The head of the 2 ← 0 band of ¹¹³In¹⁰B

For the ³Σ⁻ state of ¹¹³In¹⁰B, with electron spin ignored, let ρ = r/(2.214 Å) > 0 be the scaled bond length and z = 1 − 1/ρ. At rotational quantum number J, in cm⁻¹,

H_J = 0.3739(−d²/dρ² + J(J + 1)/ρ²) + V, V = 163500z² − 183000z³ − 180000z⁴ − 380000z⁵ + 3000000z⁶.

The constant B = 0.3739 belongs to the reduced mass 9.1973 u. V was fitted to CCSD(T)/def2-TZVPP energies from 1.94 to 2.78 Å (rms error 3 cm⁻¹ about its unrounded minimum) and made to keep a single well outside that range; the rounded numbers define H_J.

Its eigenvalues are E(v, J), v = 0, 1, …. The R branch has lines R(J) = E(2, J + 1) − E(0, J). Find a J at which they stop rising and turn back, and prove it. All claims are about this model, not about experiment.

Bounds, including derived ones, are rounded outwards (lower ones down, upper ones up). Widths come from the rounded bounds, not all of which are printed.

An uncertified grid solution has rotational constants B₀ = 0.372088 and B₂ = 0.364710. With m = J + 1 the lines are then near 965.77 + 0.736798m − 0.007378m², highest at J ≈ 48.9. The centrifugal term −4Dm³, with D = 0.3739²/163500 = 8.55×10⁻⁷, moves this to 47.3, and the grid's own lines peak at J = 47. A proof needs opposite signs for

R(47) − R(46) = E(2, 48) − E(2, 47) − E(0, 47) + E(0, 46),
R(48) − R(47) = E(2, 49) − E(2, 48) − E(0, 48) + E(0, 47).

Upper bounds alone decide neither. Sharp lower bounds up to v = 2 need a rough one on v = 3. Sturm's theorem gives V ≥ 105000z² on z < 1. This Kratzer potential has the exact levels 105000·(1 − g/n²), with g = 105000/0.3739 = 280823.750 and n = v + ½ + √(g + (J + ½)²). Hence E(3, 46) ≥ 2159.9 (n = 535.464284), E(3, 47) ≥ 2193.9 (n = 535.552629), E(3, 48) ≥ 2228.5 (n = 535.642838) and E(3, 49) ≥ 2263.8 (n = 535.734910).

At J = 48, the 3 functions ρ^(649.1 + k) exp(−640ρ), k = 0, 1, 2, have Ritz values θ = 1116.698, 1595.031, 2065.648, rounded up. The residuals (H − θᵢ)φᵢ of the Ritz vectors have the Gram matrix

G ≈ [93.919, −23.997, 8.9331; −23.997, 392.19, −86.067; 8.9331, −86.067, 945.65].

The distances to 2228.5 are d = 1111.8, 633.47, 162.85. Lehmann's lower bounds are the eigenvalues of the matrix form of Temple's formula,

θᵢδᵢⱼ − Gᵢⱼ/√(dᵢdⱼ) ≈ [1116.613, 0.029, −0.021; 0.029, 1594.411, 0.268; −0.021, 0.268, 2059.840],

namely E(0, 48) ≥ 1116.613, E(1, 48) ≥ 1594.410 and E(2, 48) ≥ 2059.840.

The table's first two rows take their upper bounds from ρ^649.1 to ρ^651.1, times exp(−640ρ), and each later row adds one power at either end. Widths of enclosures are relative to 2B = 0.7478, the spacing of lines near the band's origin. Bounds that are not printed are kept to 7 decimals. Lehmann's times leave out optimizing the Kratzer potential and the exponents.

lower bounds | width of E(0, 48) | width of E(2, 48) | R(47) − R(46) | R(48) − R(47) | time
Kratzer | 6570% | 29700% | [−271, 272] | [−271, 272] | 200 ms
Lehmann, 3 functions | 11% | 777% | [−6, 6] | [−6, 6] | 30 ms
Lehmann, 5 functions | 0.012% | 766% | [−6, 6] | [−6, 6] | 30 ms
Lehmann, 7 functions | 0.00027% | 1.7% | [−0.008, 0.019] | [−0.024, 0.003] | 30 ms
Lehmann, 9 functions | 2.7×10⁻⁵% | 0.10% | [0.0049, 0.0065] | [−0.0114, −0.0096] | 40 ms
Lehmann, 11 functions | 1.3×10⁻⁵% | 0.0027% | [0.005732, 0.005772] | [−0.010474, −0.010431] | 50 ms
Lehmann, 13 functions | 1.3×10⁻⁵% | 5.3×10⁻⁵% | [0.0057523, 0.0057532] | [−0.0104522, −0.0104512] | 50 ms

Both signs are first decided with 9 functions. The last row gives

J | E(0, J) | E(2, J + 1) | R(J)
46 | [1046.6749255, 1046.6749256] | [2030.3395262, 2030.3395265] | [983.6646006, 983.6646010]
47 | [1081.2941949, 1081.2941950] | [2064.9645483, 2064.9645487] | [983.6703533, 983.6703538]
48 | [1116.6343372, 1116.6343373] | [2100.2942389, 2100.2942393] | [983.6599016, 983.6599021]

So the R branch of ¹¹³In¹⁰B turns back at J = 47, about 17.9 cm⁻¹ above the band's origin. The rigid estimate 48.9 is 2 lines too late, and the corrected one, 47.3, names the right line.

Gaps and ratios use the printed bounds unless stated. Intermediate decimals and uncertified values are each rounded from full precision.